One qubit and two modes with longitudinal and quadrature coupling

With Pauli matrices X, Y, Z and untruncated oscillators a and b, in units of a's quantum,
H = 0.5Z + a†a + 2b†b + 0.6Z(a + a†) + [0.6iYb† + h.c.].
Bound the ground energy E from below, by sums of squares and by constraints on the ground state's moments.

Bounds are rounded outwards (lower ones down, upper ones up). Gaps and percentages come from the printed numbers, unless stated otherwise.

H is real and commutes with Z(−1)^(b†b). A Ritz state with up to 8 quanta gives E ≤ −0.94933749, which is S ≈ 0.449 below the uncoupled level at −0.500. Dropping the squares A†A with A = 0.6Z + a and 2A†A with A = 0.3iY + b leaves −0.54 + 0.5Z, so E ≥ −1.0400, a gap of 0.20 S.

Any other squares A†A may be dropped too, if what remains acts on the qubit alone. Letting A combine a, a†, b, b† and qubit operators of the same symmetry gives −0.9856, closing 60% of that gap. Further terms in A, the best pair first, with the runners-up in brackets:
Xb and Xb†: −0.9548, 94% closed (in their place, the pair with Xa would reach about −0.9548 and that with iYb −0.9563).
Za and Za†: −0.9517, 97% closed (in their place, the pair with iYb would reach about −0.9521 and that with Zb −0.9538).
iYb and iYb†: −0.94991, 99% closed (in their place, the pair with Zb would reach about −0.95166 and that with Xa −0.95166).

Pruned and rounded, such a certificate is H = R + Σ Qᵢⱼvᵢ†vⱼ, with Q positive semidefinite and given by its lower triangle:
v = (1, Z, a, a†, Za, Za†, Xb, Xb†, iYb),
Q = [0.191; 0.221, 0.663; 0.068, 0.446, 0.614; 0.059, 0.132, 0.057, 0.031; −0.045, −0.253, −0.029, −0.057, 0.323; 0.067, 0.126, 0.057, 0.029, −0.057, 0.032; −0.038, −0.215, −0.003, −0.058, 0, −0.02, 0.98; 0.061, 0.153, 0.117, 0.03, −0.041, 0.03, 0, 0.042; −0.232, −0.023, 0.03, −0.021, −0.027, −0.059, 0, 0, 0.978].
Expanding reproduces H's terms with oscillators, for example:
Za: −0.045 + 0.067 + 0.446 + 0.132 = 0.6
iYb: −0.232 − 0.215 − 0.153 = −0.6
a†a: 0.614 + 0.031 + 0.323 + 0.032 = 1
b†b: 0.98 + 0.042 + 0.978 = 2
a: 0.068 + 0.059 − 0.253 + 0.126 = 0
Xb: −0.038 + 0.061 − 0.023 = 0
a²: 0.057 − 0.057 = 0
Za²: 0.057 − 0.057 = 0
Za†a: −2·0.029 + 2·0.029 = 0
Xab: 0.117 − 0.058 − 0.059 = 0
What remains is R = −0.959, so E ≥ −0.959. This short version closes 89% of the first gap.

Allowing every A that is linear in the oscillators is the same as minimizing ⟨H⟩ over moments of degree 2 with all ⟨A†A⟩ ≥ 0, and gives −0.94991. An eigenstate also has ⟨[H, O]⟩ = 0, which that optimum violates. For example, with shares from unrounded bounds:
[H, Za] = −0.6 − Za + 1.2(Xab − Xb†a) has the mean 0.0038. Imposed alone, it closes 1.8% of what is left.
[H, iYb] = 0.6 + Xb − 2iYb + 1.2(Xab + Xa†b) has the mean −0.0019. Imposed alone, it closes under 1% of what is left.
[H, Xb] = 0.6Z − 2Xb + iYb + 1.2i(Yab + Ya†b) − 1.2(Zb² − Zb†b) has the mean 3.0e-4. Imposed alone, it closes under 1% of what is left.
A ground state has ⟨O†[H, O]⟩ ≥ 0 as well, since O cannot lower its energy. The cases that limit the fourth moments are
O = a²: ⟨1.2Za†²a + 2a†²a²⟩ ≤ 0.
O = ab: ⟨0.6iYa†b†a + 0.6Za†b†b + 3a†b†ab⟩ ≤ 0.
O = b²: ⟨1.2iYb†²b + 4b†²b²⟩ ≤ 0.

In the table O runs over the products whose commutator fits the degree, and ⟨Oᵢ†[H, Oⱼ]⟩ is a positive matrix.
constraints | moments | lower bound | gap/S | time
degree 2: squares | 17 | −0.94991 | 0.0013 | 10 ms
and [H, O] | 17 | −0.94985 | 0.0011 | 10 ms
and O†[H, O] | 17 | −0.94985 | 0.0011 | 20 ms
degree 4: squares alone | 75 | −0.94991 | 0.0013 | 50 ms
and O†[H, O] for O = a², ab, b² | 75 | −0.949351 | 3.0e-5 | 40 ms
and [H, O] | 75 | −0.9493447 | 1.6e-5 | 50 ms
and O†[H, O] | 75 | −0.94933750 | 2.2e-8 | 70 ms
Squares of degree 4 alone gain nothing, as their quartic terms cannot cancel. The solver's residuals are bounded with the ground state's ‖aᵏψ‖ ≤ 0.6ᵏ and ‖bᵏψ‖ ≤ 0.3ᵏ, which follow from taking those powers for O. Maximizing ⟨H⟩ under the last row's constraints gives E ≤ −0.9493373 with no trial state.

With ⟨H⟩ held below the Ritz bound, the sixth row encloses these moments of the equal mixture of ground states:
moment | first row's optimum (uncertified) | proved
⟨Z⟩ | −0.952 | [−0.9534, −0.9533]
⟨Za⟩ | −0.558 | [−0.5571, −0.5569]
⟨iYb⟩ | 0.154 | [0.1532, 0.1533]
⟨a²⟩ | 0.335 | [0.3341, 0.3343]
⟨a†a⟩ | 0.329 | [0.3288, 0.3289]
⟨b†b⟩ | 0.026 | [0.0254, 0.0255]